Two-electron density-matrix bounds for HSP⁻, (9e, 7o)

The model geometry is Cs, with these bond lengths in Å: P–S 2.10; S–H 1.39. Angle: H–S–P 109°. H is the Coulomb Hamiltonian of 9 electrons in the 7 natural orbitals of a ²A″ CASSCF/cc-pVTZ solution, with 12 inner orbitals (10 a′, 2 a″) kept full. This finite model is defined by its integrals in double precision, and its lower bounds say nothing about the continuum.

Orbitals (Cs labels; main atomic weights):
1 (a′): nonbonding; P 3p 70%, S 3s 22%
2 (a″): S 3pπ
3 (a′): σ(P–S); S 3p 61%, P 3p 25%
4 (a′): σ(S–H); S 3p 47%, H 1s 37%
5 (a″): P 3pπ
6 (a′): σ*(S–H); H 1s 44%, S 3p 33%
7 (a′): σ*(P–S); P 3p 48%, S 3p 34%

The determinant Φ with occupations |2222100⟩ and unpaired spins up lies at −738.8624 hartree. E is H's lowest doublet eigenvalue, in millihartree (mEh) from there, and −E will be called the correlation energy. How closely does each positivity condition bound E, and what does it forbid?

Energy bounds are rounded outwards (lower ones down, upper ones up). The gaps and percentages that follow come from the printed numbers, and are rounded down where marked ≥.

⟨H⟩ is linear in the one- and two-electron density matrices (the moments), so its minimum under conditions that every state obeys is a lower bound, here certified in interval arithmetic. The minimizing moments are called the optimum. With annihilators a, occupations n = a†a and their total N, ⟨B†B⟩ ≥ 0 for any linear combination B of monomials aa (D), a†a† (Q) or a†a (G). For aaa (T1) or a†aa (T2), the three-electron terms cancel in ⟨B†B + BB†⟩ ≥ 0. With S_z = S = 1/2, the sum rules are ⟨X(N↑ − 5)⟩ = ⟨X(N↓ − 4)⟩ = ⟨XS₊⟩ = 0 for X = 1 or a†a. They fix 10 ↑↑, 20 ↑↓ and 6 ↓↓ electron pairs, and 1, 6 and 3 hole pairs. The 923 distinct moments fill blocks of these sizes.
operators | A′ | A″
D, Q, ΔS_z = 0 | 29 | 20
D, Q, ΔS_z = ±1 | 11 | 10
G, ΔS_z = 0 | 58 | 40
G, ΔS_z = ±1 | 29 | 20
T1, ΔS_z = ±1/2 | 75 | 72
T1, ΔS_z = ±3/2 | 15 | 20
T2, ΔS_z = ±1/2 | 260 | 230
T2, ΔS_z = ±3/2 | 75 | 72

H couples Φ by V = 100 mEh to a function with occupations |2220120⟩ that lies Δ = 1127 above it, so those two alone reach about Δ/2 − √(V² + Δ²/4) = −8.8. Full CI (240 ²A″ functions) gives a state Ψ with the leading weights |2222100⟩ 0.968, |2220120⟩ 0.0069, |2211120⟩ 0.0030, |2202102⟩ 0.0029, |2211102⟩ 0.0024, |2112201⟩ 0.0023 and occupations 1.994, 1.994, 1.977, 1.972, 1.005, 0.032, 0.026. Ψ proves E ≤ −35.5365 and is numerically exact, so a lower bound's gap to that is its own slack. Among cheaper upper bounds, CISD (73 functions) gives −34.64, CISDT (170 functions) gives −35.05 and CISDTQ (231 functions) gives −35.5291, with excitations counted by orbital occupations.

In the ladder, Pauli caps each spin orbital at one electron. An eigenvalue is the least value of a condition's mean square over B with coefficients of norm 1, and the last column has those below −10⁻⁵ of the next two conditions, at each optimum.
conditions | E ≥ | gap | gap over −E | seconds | eigenvalues
D | −3353 | 3317.4635 | 9335% | 0.3 | Q −3.5, G −16
D+Pauli | −2218 | 2182.4635 | 6141% | 0.3 | Q −1.0, G −5.5
DQ | −121.8 | 86.2635 | 243% | 0.4 | G −0.45, T1 −0.15
DG | −43.69 | 8.1535 | 23% | 0.5 | Q −0.027, T1 −0.025
DQG | −38.30 | 2.7635 | 7.8% | 0.5 | T1 −0.0033, T2 −0.0066
DQG+T1 | −36.569 | 1.0325 | 2.9% | 1 | T2 −0.0015
DQG+T2 | −35.5870 | 0.0505 | 0.14% | 6.2 | T1 −0.00001
DQG+T1+T2 | −35.5863 | 0.0498 | 0.14% | 7.0 | –

D alone lets orbital 4 [σ(S–H)] hold 4.31 electrons, and Pauli closes 34% of the D gap.

The D+Pauli optimum violates Q, for example on orbitals 2 [S 3pπ] and 4 [σ(S–H)]. For B = a†₂↑a†₄↑, B†B = (1−n₂↑)(1−n₄↑) = 1 − n₂↑ − n₄↑ + n₂↑n₄↑ has the rounded mean 0.000 in Ψ, but −0.894 in that optimum. In all, Q closes 96% of the D+Pauli gap. Imposing this inequality alone gives E ≥ −2208, or 0.5% of the gain from Q. All of Q on these 2 orbitals gives E ≥ −2194, or 1.1% of that gain.

The DQ optimum violates G, for example on orbitals 1 [nonbonding], 2 [S 3pπ], 3 [σ(P–S)], 5 [P 3pπ], 6 [σ*(S–H)] and 7 [σ*(P–S)]. Take B₁ = a†₅↓a₂↓, B₂ = a†₁↑a₆↑ and B₃ = a†₃↑a₇↑.
rounded mean of | Ψ | DQ
B₁†B₁ = n₂↓(1−n₅↓) = n₂↓ − n₂↓n₅↓ | 0.994 | 0.842
B₂†B₂ = (1−n₁↑)n₆↑ = n₆↑ − n₁↑n₆↑ | 0.002 | 0.053
B₃†B₃ = (1−n₃↑)n₇↑ = n₇↑ − n₃↑n₇↑ | 0.007 | 0.037
B₁†B₂ = a†₂↓a₅↓a†₁↑a₆↑ = −a†₁↑a†₂↓a₆↑a₅↓ | 0.021 | 0.211
B₁†B₃ = a†₂↓a₅↓a†₃↑a₇↑ = a†₂↓a†₃↑a₇↑a₅↓ | 0.036 | 0.164
B₂†B₃ = a†₆↑a₁↑a†₃↑a₇↑ = −a†₃↑a†₆↑a₇↑a₁↑ | 0.003 | −0.001
For B = B₁ − 2B₂ − 2B₃, the last column gives ⟨B†B⟩ = 0.842 + 4×0.053 + 4×0.037 − 4×0.211 − 4×0.164 − 8×0.001 = −0.306, against 0.826 in Ψ. In all, G closes 97% of the DQ gap. Imposing this 3×3 block alone gives E ≥ −120.6, or 1.4% of the gain from G. All of G on these 6 orbitals gives E ≥ −76.0, or 55% of that gain.

The DG optimum violates Q, for example on orbitals 3 [σ(P–S)] and 7 [σ*(P–S)]. Take B₁ = a†₇↑a†₇↓ and B₂ = a†₃↑a†₃↓.
rounded mean of | Ψ | DG
B₁†B₁ = (1−n₇↑)(1−n₇↓) = 1 − n₇↑ − n₇↓ + n₇↑n₇↓ | 0.982 | 0.976
B₂†B₂ = (1−n₃↑)(1−n₃↓) = 1 − n₃↑ − n₃↓ + n₃↑n₃↓ | 0.006 | 0.000
B₁†B₂ = a₇↓a₇↑a†₃↑a†₃↓ = a†₃↑a†₃↓a₇↓a₇↑ | −0.054 | −0.063
In the last column B₂ has a mean square of about zero, which by Cauchy–Schwarz leaves no room for such a cross term. For B = B₁ + 10B₂, ⟨B†B⟩ = 0.976 + 100×0.000 − 20×0.063 = −0.284, against 0.502 in Ψ. In all, Q closes 66% of the DG gap. Imposing this 2×2 block alone gives E ≥ −43.64, or 0.9% of the gain from Q. All of Q on these 2 orbitals gives E ≥ −43.64, or 0.9% of that gain.

The DQG optimum violates T1, for example on orbitals 1 [nonbonding], 3 [σ(P–S)], 4 [σ(S–H)], 6 [σ*(S–H)] and 7 [σ*(P–S)]. Take B₁ = a₇↓a₄↓a₁↓ and B₂ = a₆↓a₄↓a₃↓ (braces are anticommutators).
rounded mean of | Ψ | DQG
{B₁†, B₁} = n₁↓n₄↓n₇↓ + (1−n₁↓)(1−n₄↓)(1−n₇↓) = 1 − n₁↓ − n₄↓ − n₇↓ + n₁↓n₄↓ + n₁↓n₇↓ + n₄↓n₇↓ | 0.0067 | 0.0063
{B₂†, B₂} = n₃↓n₄↓n₆↓ + (1−n₃↓)(1−n₄↓)(1−n₆↓) | 0.0016 | 0.0002
{B₁†, B₂} = [n₄↓ + (1−n₄↓)]a†₁↓a†₇↓a₆↓a₃↓ = a†₁↓a†₇↓a₆↓a₃↓ | −0.0028 | −0.0038
In the last column the cross term's size exceeds the Cauchy–Schwarz limit √(0.0063×0.0002) = 0.0011. For B = B₁ + 2B₂, ⟨B†B + BB†⟩ = 0.0063 + 4×0.0002 − 4×0.0038 = −0.0081, against 0.0019 in Ψ. In all, T1 closes 63% of the DQG gap. Imposing this 2×2 block alone gives E ≥ −38.23, or 4.0% of the gain from T1. All of T1 on these 5 orbitals gives E ≥ −37.254, or 60% of that gain.

The DQG optimum violates T2, for example on orbitals 1 [nonbonding], 3 [σ(P–S)], 6 [σ*(S–H)] and 7 [σ*(P–S)]. Take B₁ = a†₁↓a₆↑a₃↑ and B₂ = a†₆↓a₇↑a₆↑.
rounded mean of | Ψ | DQG
{B₁†, B₁} = (1−n₁↓)n₃↑n₆↑ + n₁↓(1−n₃↑)(1−n₆↑) = n₁↓ − n₁↓n₃↑ − n₁↓n₆↑ + n₃↑n₆↑ | 0.0067 | 0.0082
{B₂†, B₂} = n₆↑(1−n₆↓)n₇↑ + (1−n₆↑)n₆↓(1−n₇↑) | 0.0015 | 0.0001
{B₁†, B₂} = −[n₆↑ + (1−n₆↑)]a†₃↑a†₆↓a₇↑a₁↓ = −a†₃↑a†₆↓a₇↑a₁↓ | 0.0023 | 0.0034
In the last column the cross term's size exceeds the Cauchy–Schwarz limit √(0.0082×0.0001) = 0.0009. For B = B₁ − 2B₂, ⟨B†B + BB†⟩ = 0.0082 + 4×0.0001 − 4×0.0034 = −0.0050, against 0.0035 in Ψ. In all, T2 closes 98% of the DQG gap. Imposing this 2×2 block alone gains next to nothing. All of T2 on these 4 orbitals gives E ≥ −37.89, or 15% of the gain from T2.

The DQG+T1 optimum violates T2, for example on orbitals 2 [S 3pπ] and 5 [P 3pπ]. For B = a†₂↑a₅↓a₂↓, {B†, B} = (1−n₂↑)n₂↓n₅↓ + n₂↑(1−n₂↓)(1−n₅↓) = n₂↑ − n₂↑n₂↓ − n₂↑n₅↓ + n₂↓n₅↓ has the mean 0.0001 in Ψ, but −0.0002 in that optimum. In all, T2 closes 95% of the DQG+T1 gap. Imposing this inequality alone gives E ≥ −36.565, or 0.4% of the gain from T2. All of T2 on these 2 orbitals gives E ≥ −36.562, or 0.7% of that gain.

The optima's moments, here and above, are uncertified. In this selection, n with no arrow counts both spins, and S is an orbital's spin.
rounded mean of | Ψ | DQG+T1+T2 | DQG+T1 | DQG | DQ
n₁ | 1.994 | 1.994 | 1.992 | 1.989 | 1.859
n₂ | 1.994 | 1.994 | 1.993 | 1.992 | 1.901
n₃ | 1.977 | 1.977 | 1.975 | 1.973 | 1.902
n₄ | 1.972 | 1.972 | 1.971 | 1.971 | 1.906
n₅ | 1.005 | 1.005 | 1.007 | 1.010 | 1.140
n₆ | 0.032 | 0.032 | 0.033 | 0.033 | 0.162
n₇ | 0.026 | 0.026 | 0.028 | 0.031 | 0.131
a†₆↑a†₆↓a₄↓a₄↑ | −0.083 | −0.083 | −0.082 | −0.082 | −0.138
a†₇↑a†₇↓a₃↓a₃↑ | −0.054 | −0.054 | −0.053 | −0.050 | −0.138
a†₆↑a†₆↓a₃↓a₃↑ | −0.042 | −0.042 | −0.043 | −0.051 | −0.062
S₃·S₄ | −0.005 | −0.005 | −0.005 | −0.004 | −0.023

So −35.5863 ≤ E ≤ −35.5365. CISD provably holds at least 34.64/38.30 ≥ 90.4% of the correlation energy by DQG, and 34.64/35.5863 ≥ 97.3% by DQG+T1+T2.